Conditions for an energy difference from 2-RDM bounds: 6 electrons in 6 orbitals of Sc(NH₃)O⁺ with its Sc–N bond stretched to 4.30 Å

Sc(NH₃)O⁺, linear at the metal, with its Sc–N bond stretched from 2.23 to 4.30 Å. Its heavy atoms lie along y. Bond lengths in Å: Sc–O 1.60. We keep 6 electrons in 6 localized RHF/def2-SVP orbitals, and freeze the other 32. Filled in the mean field: 1 = s(O), 2 = πx(Sc–O), 3 = πz(Sc–O). Empty: 4 = s(Sc), 5 = πx*(Sc–O), 6 = πz*(Sc–O).

H = Σ h_pq E_pq + ½ Σ (pq|rs)(E_pq E_rs − δ_qr E_ps), where E_pq = a_p†a_q + b_p†b_q, and a and b annihilate up and down electrons. Our bounds are for this finite model, defined by these rounded integrals, with h_pq = h_qp, (pq|rs) = (qp|rs) = (rs|pq) and all others zero. All energies are in millihartree.
h11 = −4260, h22 = −3564, h33 = −3564, h44 = −1569, h55 = −2215, h66 = −2215, h14 = 212, h25 = 637, h36 = 637
(11|11) = 836, (11|22) = 633, (11|33) = 633, (11|44) = 222, (11|55) = 371, (11|66) = 371, (22|22) = 629, (22|33) = 573, (22|44) = 244, (22|55) = 416, (22|66) = 396, (33|33) = 629, (33|44) = 244, (33|55) = 396, (33|66) = 416, (44|44) = 237, (44|55) = 286, (44|66) = 286, (55|55) = 526, (55|66) = 490, (66|66) = 526
(12|12) = 96, (13|13) = 96, (14|14) = 9, (15|15) = 27, (16|16) = 27, (23|23) = 28, (24|24) = 6, (25|25) = 99, (26|26) = 8, (34|34) = 6, (35|35) = 8, (36|36) = 99, (45|45) = 8, (46|46) = 8, (56|56) = 18
(11|14) = −65, (11|25) = −174, (11|36) = −174, (22|14) = −38, (22|25) = −128, (22|36) = −109, (33|14) = −38, (33|25) = −109, (33|36) = −128, (44|25) = 20, (44|36) = 20, (55|14) = −9, (55|25) = 36, (55|36) = 31, (66|14) = −9, (66|25) = 31, (66|36) = 36
(12|15) = −50, (12|24) = −2, (12|45) = 9, (13|16) = −50, (13|34) = −2, (13|46) = 9, (14|25) = 22, (14|36) = 22, (15|24) = 3, (15|45) = −4, (16|34) = 3, (16|46) = −4, (23|26) = −9, (23|35) = −9, (23|56) = 10, (24|45) = 2, (25|36) = 83, (26|35) = 8, (26|56) = 3, (34|46) = 2, (35|56) = 3

Let Δ be the energy of the lowest doublet with 5 electrons less that of the lowest singlet with 6, which is an ionization energy within these orbitals. The difference of two lower bounds only estimates Δ. A rigorous window takes each lower bound against the other state's upper bound, so its width is the sum of the two gaps. Which conditions narrow it? The variational 2-RDM (two-electron reduced density matrix) lower bound, or bootstrap, is a semidefinite program. Its unknowns are the one- and two-body moments (expectation values), and it minimizes ⟨H⟩ under conditions that the true state meets. The moments that it finds, the minimizer, need not be those of any state. They can be taken real, and averaged over spin rotations and the changes of orbitals' signs that leave H unchanged. For an open shell, averaging over rotations makes the program smaller but the bound weaker. We start with the sum rules ⟨N⟩ = 6, ⟨E_pq N⟩ = 6⟨E_pq⟩ and ⟨S²⟩ = 0 for the singlet, or ⟨N⟩ = 5, ⟨E_pq N⟩ = 5⟨E_pq⟩ and ⟨S²⟩ = ¾ for the doublet, and with ⟨O†O⟩ ≥ 0 for every O that removes two electrons (the P condition), adds two (Q) or moves one (G). At each step we try further conditions, going on to larger ones, up to a limit, if none gains much. We shortlist them by their results, and from that list keep for both states the cheapest that narrows the window at least two thirds as much as the best. Where a cost differs between the states we give the larger.

For orbital 1, say, n1 = E11, m1 = 2 − n1, q1 = n1 − 1, S1 is its spin, and z1, s1 and d1 project on zero, single and double occupation. Numbers are computed in floating point unless they are called proved. Proved bounds are rounded outwards. Unproved energies and gains can be off by 1 in their last digit, as we round them so that they add up. Working uses the printed numbers, an expectation value given without working uses the unrounded moments, and a 0 may be a small number rounded.

The upper bounds come from trial states. Their main configurations are given as the number of electrons in each orbital, with their weights rounded down.
With 6 electrons, the lowest singlet eigenvector is at −13812.543, with 222000 94.6%, 211011 2.2%, 202020 0.89%, 220002 0.89%, 212010 0.37%, 221001 0.37%.
With 5 electrons, an equal mixture of the two degenerate lowest doublet eigenvectors is at −13176.230, with 221000 46.9%, 212000 46.9%, 211010 1.5%, 211001 1.5%, 202010 1.3%, 220001 1.3%.
They put Δ at 636.313.

Step 1. P, Q and G leave gaps of 0.572 and 2.447. So the difference of the two lower bounds has an error of −1.875, and the window on Δ has width 3.019.

We look at the singlet. We show a few of the moments, rounded, in units of 10⁻⁵. We mostly pick ones that differ a lot from the trial state's, or that a test below depends on.
moment | meaning | trial state | minimizer
z1 | s(O) empty | 25 | 30
S1·S4 | spin correlation of s(O) and s(Sc) | −127 | −131
S2·S3 | spin correlation of πx(Sc–O) and πz(Sc–O) | −220 | −267
S2·S6 | spin correlation of πx(Sc–O) and πz*(Sc–O) | 195 | 234
S5·S6 | spin correlation of πx*(Sc–O) and πz*(Sc–O) | −220 | −264
E52² | a pair from πx(Sc–O) to πx*(Sc–O) | −17868 | −18569
E52E63 | electrons from πx(Sc–O) to πx*(Sc–O) and from πz(Sc–O) to πz*(Sc–O) | −28238 | −28708
Against the trial state, the minimizer changes the terms of H that move no electrons by +1.28. Among the others, it saves most on moving two electrons from πx(Sc–O) and πz(Sc–O) to πx*(Sc–O) and πz*(Sc–O) (−0.82), then a pair from πx(Sc–O) to πx*(Sc–O) (−0.69), then a pair from πz(Sc–O) to πz*(Sc–O) (−0.69).

To find the numbered tests, we scan thousands of simple inequalities at the minimizer, and pick a few that it breaks, favouring short ones with a large estimated gain.

(1) The spin of s(Sc) can couple to s(O) only while that holds one electron, and S1·S4 is −¾ in a singlet and ¼ in a triplet. So S1·S4 ≥ −¾ s1.
⟨¾ s1 + S1·S4⟩ = ¾(169) + (−131) = −4.25, which is impossible. The trial state gives 4. Mixing in 4.25/8.25 ≈ 52% of the trial state would repair it, so alone it can close at most that much of the gap.

We look at the doublet. The unit is now 10⁻⁴.
moment | meaning | trial state | minimizer
m1n5 | holes in s(O) times electrons in πx*(Sc–O) | 11 | 53
m1n6 | holes in s(O) times electrons in πz*(Sc–O) | 11 | 53
q3n6 | excess electrons in πz(Sc–O) times electrons in πz*(Sc–O) | −149 | −165
S2·S3 | spin correlation of πx(Sc–O) and πz(Sc–O) | −42 | −69
E52E63 | electrons from πx(Sc–O) to πx*(Sc–O) and from πz(Sc–O) to πz*(Sc–O) | −223 | −408
Against the trial state, the minimizer changes the terms of H that move no electrons by +1.17. Among the others, it saves most on moving two electrons from πx(Sc–O) and πz(Sc–O) to πx*(Sc–O) and πz*(Sc–O) (−3.02), then a pair from πx(Sc–O) to πx*(Sc–O) (−1.25), then a pair from πz(Sc–O) to πz*(Sc–O) (−1.25).

(2) An odd number of electrons in s(O) and s(Sc) leaves a net spin. With Y = m1 − 2 q3 − n4 − 2 n6 + 1 and T = S1 + S4, Y + 2Tz is odd, so its square is at least 1, and averaging over rotations gives 3Y² + 4T² ≥ 3.
⟨Y²⟩ = ⟨5 + 3 m1 − 4 q3 − n4 + 2 z1 − 4 s3 + 2 d4 + 8 d6 − 4 m1q3 − 2 m1n4 − 4 m1n6 + 4 q3n4 + 8 q3n6 + 4 n4n6⟩ = 50000 + 3(47) − 4(4718) − 16 + 2(19) − 4(4999) + 2(1) + 8(12) − 4(2) − 2(21) − 4(53) + 4(7) + 8(−165) + 4(3) = 9851
⟨T²⟩ = ⟨¾ s1 + ¾ s4 + 2 S1·S4⟩ = ¾(10) + ¾(14) + 2(−8) = 2
⟨3Y² + 4T² − 3⟩ = 3(9851) + 4(2) − 30000 = −439, which is impossible. The trial state gives 33.

(3) X = q3 + n6, the electrons in πz(Sc–O) and πz*(Sc–O) less 1, takes integer values, so X² ≥ X.
⟨X⟩ = ⟨q3 + n6⟩ = 4718 + 298 = 5016
⟨X²⟩ = ⟨1 + n6 − s3 + 2 d6 + 2 q3n6⟩ = 10000 + 298 − 4999 + 2(12) + 2(−165) = 4993
⟨½X(X − 1)⟩ = ½(4993) − ½(5016) = −11.5, which is impossible. The trial state gives 4.9.

Erdahl's T1 condition is ⟨O†O + OO†⟩ ≥ 0 for any sum O of products of three annihilators. The three-body terms cancel. T2 is like T1, but for products of a creator followed by two annihilators. T2′ extends T2 by letting each of its two squares add its own single annihilators, on any of the same orbitals, to O. Braces limit O to some orbitals. Three sets in braces give the orbitals for each of O's three factors. Doublet or quartet limits O to that spin. We can ask that a few orbitals have a positive reduced density matrix, with only the electron numbers and spins that the other orbitals can complete. Its higher moments are new unknowns, shared with any other condition on those orbitals.
A condition's cost is its number of Lagrange multipliers: one for an equation or inequality, and r(r + 1)/2 for each spin block with r rows, which makes 2034 for P, Q and G. Its gain is the rise in the bound when we add it and solve again.
To search for good orbitals for a type of condition, we estimate the gains of many choices for one state, solve with up to three of the most promising, and list the best for that state. Other candidates may just take the orbitals of a numbered test. In all we solve with 24 conditions, and list 13.
condition | cost | singlet's gain | doublet's gain | error | width
(1) alone | 1 | 0.010 | 0.025 | −1.860 | 2.984
(2) alone | 1 | 0.000 | 0.158 | −1.717 | 2.861
(3) for every choice of orbitals | 15 | 0.000 | 0.083 | −1.792 | 2.936
T2′ on {1}†{1}{4} | 22 | 0.010 | 0.025 | −1.860 | 2.984
(1) for every choice of orbitals | 30 | 0.010 | 0.025 | −1.860 | 2.984
T2 on {2,5}†{3,6}{3,6} | 39 | 0.000 | 0.051 | −1.824 | 2.968
quartet T2 on {1,4,6} | 45 | 0.011 | 0.032 | −1.854 | 2.976
quartet T2 on {1,3,6}†{1,6}{4,6} | 45 | 0.019 | 0.035 | −1.859 | 2.965
density matrix of {1,2,4} | 105 | 0.020 | 0.086 | −1.809 | 2.913
T1 on {1}{1,2,3}{4,5,6} | 141 | 0.015 | 0.133 | −1.757 | 2.871
T1 on {2,3,5,6} | 220 | 0.000 | 0.374 | −1.501 | 2.645
quartet T2 on {2,3,5,6} | 300 | 0.019 | 0.227 | −1.667 | 2.773
T2 on {2,3,5,6}†{2,3}{3,6} | 484 | 0.001 | 0.120 | −1.756 | 2.898
We keep T1 on {2,3,5,6}, and the gaps become 0.572 and 2.073.

Step 2. The doublet has the larger gap.
moment | meaning | trial state | minimizer
m1 | holes in s(O) | 27 | 51
z1 | s(O) empty | 7 | 20
m1n5 | holes in s(O) times electrons in πx*(Sc–O) | 11 | 52
S1·S3 | spin correlation of s(O) and πz(Sc–O) | 0 | 7
E52E63 | electrons from πx(Sc–O) to πx*(Sc–O) and from πz(Sc–O) to πz*(Sc–O) | −223 | −450

The negative eigenvalues of the whole T1 matrix, over spin orbitals, add up to −137 in those units, with most weight on products of the orbitals 125 (16%), 136 (16%), 156 (14%) and 126 (9%). Those of T2 add up to −279, led by 1†12 (8%), 1†13 (8%), 2†15 (7%) and 3†16 (7%).

(4) W = 2 S1·S4 − S1·S3 vanishes unless s(O) has an unpaired electron. If only orbital 4 has one too, W ≥ −3/2, and if only 3 has, W ≥ −¼. If both have, W is ¼ in the quartet and −¼ ± ½√7 in the doublets. So, rounding down, W ≥ −(13/8) s1.
⟨(13/8) s1 + 2 S1·S4 − S1·S3⟩ = (13/8)(11) + 2(−9) − 7 ≈ −7.1, which is impossible. The trial state gives 2.3. So alone it can close at most 7.1/9.4 ≈ 76% of the gap.

(5) The spin of πz(Sc–O) can couple to s(O) only while that holds one electron. So S1·S3 ≤ ¼ s1.
⟨¼ s1 − S1·S3⟩ = ¼(11) − 7 = −4.25, which is impossible. The trial state gives 3.6.

We solve with 31 conditions, and list 10. From a long list like this one we also drop some at random, but never the best of all for that state.
condition | cost | singlet's gain | doublet's gain | error | width
(4) alone | 1 | 0.000 | 0.080 | −1.421 | 2.565
density matrix of {1,3} | 15 | 0.000 | 0.046 | −1.455 | 2.599
(5) for every choice of orbitals | 30 | 0.000 | 0.087 | −1.414 | 2.558
(4) for every choice of orbitals | 120 | 0.000 | 0.096 | −1.405 | 2.549
quartet T2 on {2,3,5,6} | 300 | 0.019 | 0.069 | −1.451 | 2.557
density matrices of {1,2,3}, {1,2,4}, {1,3,4} and {1,4,5} | 420 | 0.030 | 0.342 | −1.189 | 2.273
T2 on {1,4}†{1,4}{1,2,3,5} | 570 | 0.050 | 0.376 | −1.175 | 2.219
T1 on {1,2,3,5,6} | 875 | 0.001 | 0.376 | −1.126 | 2.268
all of T1 | 2695 | 0.083 | 0.741 | −0.843 | 1.821
T2′ on {2,3,5,6} | 2928 | 0.019 | 1.215 | −0.305 | 1.411
We keep all of T1, and the gaps become 0.489 and 1.332.

Step 3. The doublet has the larger gap. The unit is now 10⁻⁵.
moment | meaning | trial state | minimizer
z1 | s(O) empty | 71 | 96
S1·S5 | spin correlation of s(O) and πx*(Sc–O) | 1 | −6
S2·S3 | spin correlation of πx(Sc–O) and πz(Sc–O) | −423 | −583
S2·S6 | spin correlation of πx(Sc–O) and πz*(Sc–O) | 180 | 276
E52E63 | electrons from πx(Sc–O) to πx*(Sc–O) and from πz(Sc–O) to πz*(Sc–O) | −2233 | −3237

(6) W = 3 S1·S4 + S1·S5 vanishes unless s(O) has an unpaired electron. If only orbital 4 has one too, W ≥ −9/4, and if only 5 has, W ≥ −¾. If both have, W is 1 in the quartet and −1 ± ½√7 in the doublets. So, rounding down, W ≥ −(19/8) s1.
⟨(19/8) s1 + 3 S1·S4 + S1·S5⟩ = (19/8)(108) + 3(−95) + (−6) = −34.5, which is impossible. The trial state gives 21.9.

(7) An odd number of electrons in s(Sc) and πx*(Sc–O) leaves a net spin. With Y = n4 + n5 − 1 and T = 2 S1 + S4 + S5, Y + 2Tz is odd, so 3Y² + 4T² ≥ 3.
⟨Y²⟩ = ⟨1 − n4 − n5 + 2 d4 + 2 d5 + 2 n4n5⟩ = 100000 − 175 − 3032 + 2(6) + 2(103) + 2(33) = 97077
⟨T²⟩ = ⟨3 s1 + ¾ s4 + ¾ s5 + 4 S1·S4 + 4 S1·S5 + 2 S4·S5⟩ = 3(108) + ¾(163) + ¾(2826) + 4(−95) + 4(−6) + 2(−3) ≈ 2156
⟨3Y² + 4T² − 3⟩ = 3(97077) + 4(2156) − 300000 = −145, which is impossible. The trial state gives 127. So alone it can close at most 145/272 ≈ 53% of the gap.

We solve with 16 conditions, and list 9.
condition | cost | singlet's gain | doublet's gain | error | width
(7) alone | 1 | 0.000 | 0.006 | −0.837 | 1.815
(7) for every choice of orbitals | 60 | 0.000 | 0.017 | −0.826 | 1.804
density matrix of {1,4,5} | 105 | 0.000 | 0.048 | −0.795 | 1.773
(6) for every choice of orbitals | 120 | 0.000 | 0.025 | −0.818 | 1.796
quartet T2 on {1,3,4,6} | 300 | 0.000 | 0.051 | −0.792 | 1.770
quartet T2 on {1,2,6}†{1,3,4,5,6}{2,3,4,5,6} | 1035 | 0.000 | 0.044 | −0.799 | 1.777
quartet T2 on {1,2,3,4,5} | 1275 | 0.000 | 0.052 | −0.791 | 1.769
T2 on {1,2,4,6}†{1,4}{1,3,5,6} | 2236 | 0.000 | 0.070 | −0.773 | 1.751
T2′ on {2,3,5,6} | 2928 | 0.000 | 0.570 | −0.273 | 1.251
We keep T2′ on {2,3,5,6}, and the gaps become 0.489 and 0.762.

Step 4. The doublet has the larger gap.
moment | meaning | trial state | minimizer
m1 | holes in s(O) | 269 | 348
z1 | s(O) empty | 71 | 115
S1·S4 | spin correlation of s(O) and s(Sc) | −94 | −102
S2·S3 | spin correlation of πx(Sc–O) and πz(Sc–O) | −423 | −333
E52E63 | electrons from πx(Sc–O) to πx*(Sc–O) and from πz(Sc–O) to πz*(Sc–O) | −2233 | −2706

(8) W = 3 S1·S4 + S1·S2 vanishes unless s(O) has an unpaired electron. If only orbital 4 has one too, W ≥ −9/4, and if only 2 has, W ≥ −¾. If both have, W is 1 in the quartet and −1 ± ½√7 in the doublets. So, rounding down, W ≥ −(19/8) s1.
⟨(19/8) s1 + 3 S1·S4 + S1·S2⟩ = (19/8)(118) + 3(−102) + (−21) ≈ −47, which is impossible. The trial state gives 16.7. So alone it can close at most 47/63.7 ≈ 74% of the gap.

We solve with 7 conditions, and list 5.
condition | cost | singlet's gain | doublet's gain | error | width
(8) alone | 1 | 0.000 | 0.026 | −0.247 | 1.225
(8) for every choice of orbitals | 120 | 0.000 | 0.031 | −0.242 | 1.220
quartet T2 on {1,4}†{1,3,4,5,6}{2,3,4,5,6} | 465 | 0.000 | 0.048 | −0.225 | 1.203
quartet T2 on {1,2,4,5,6} | 1275 | 0.000 | 0.059 | −0.214 | 1.192
quartet T2 | 4095 | 0.005 | 0.078 | −0.200 | 1.168
We keep quartet T2 on {1,2,4,5,6}, and the gaps become 0.489 and 0.703.

In one more step we solve with 3 conditions, but the one that we would keep narrows the window by only 5%. We stop without it.

For comparison, P, Q and G would leave 0.489 and 1.332 with all of T1 at a cost of 2695, or 0.065 and 0.325 with all of T2′ at a cost of 30201.

For the member of the multiplet with Sz = S, which S₊ annihilates, instead of the average over rotations, P, Q and G alone would cost 5772 and leave an energy gap of 0.385 for the doublet.

For the conditions that we kept, the Lagrange multipliers write H as a constant plus terms with nonnegative expectation values (a sum-of-squares certificate, too long to print). Rounding them and the trial states, checking in exact arithmetic and rounding the result outwards proves −13813.032 ≤ E(singlet) ≤ −13812.542 and −13176.933 ≤ E(doublet) ≤ −13176.229.
So 635.609 ≤ Δ ≤ 636.803.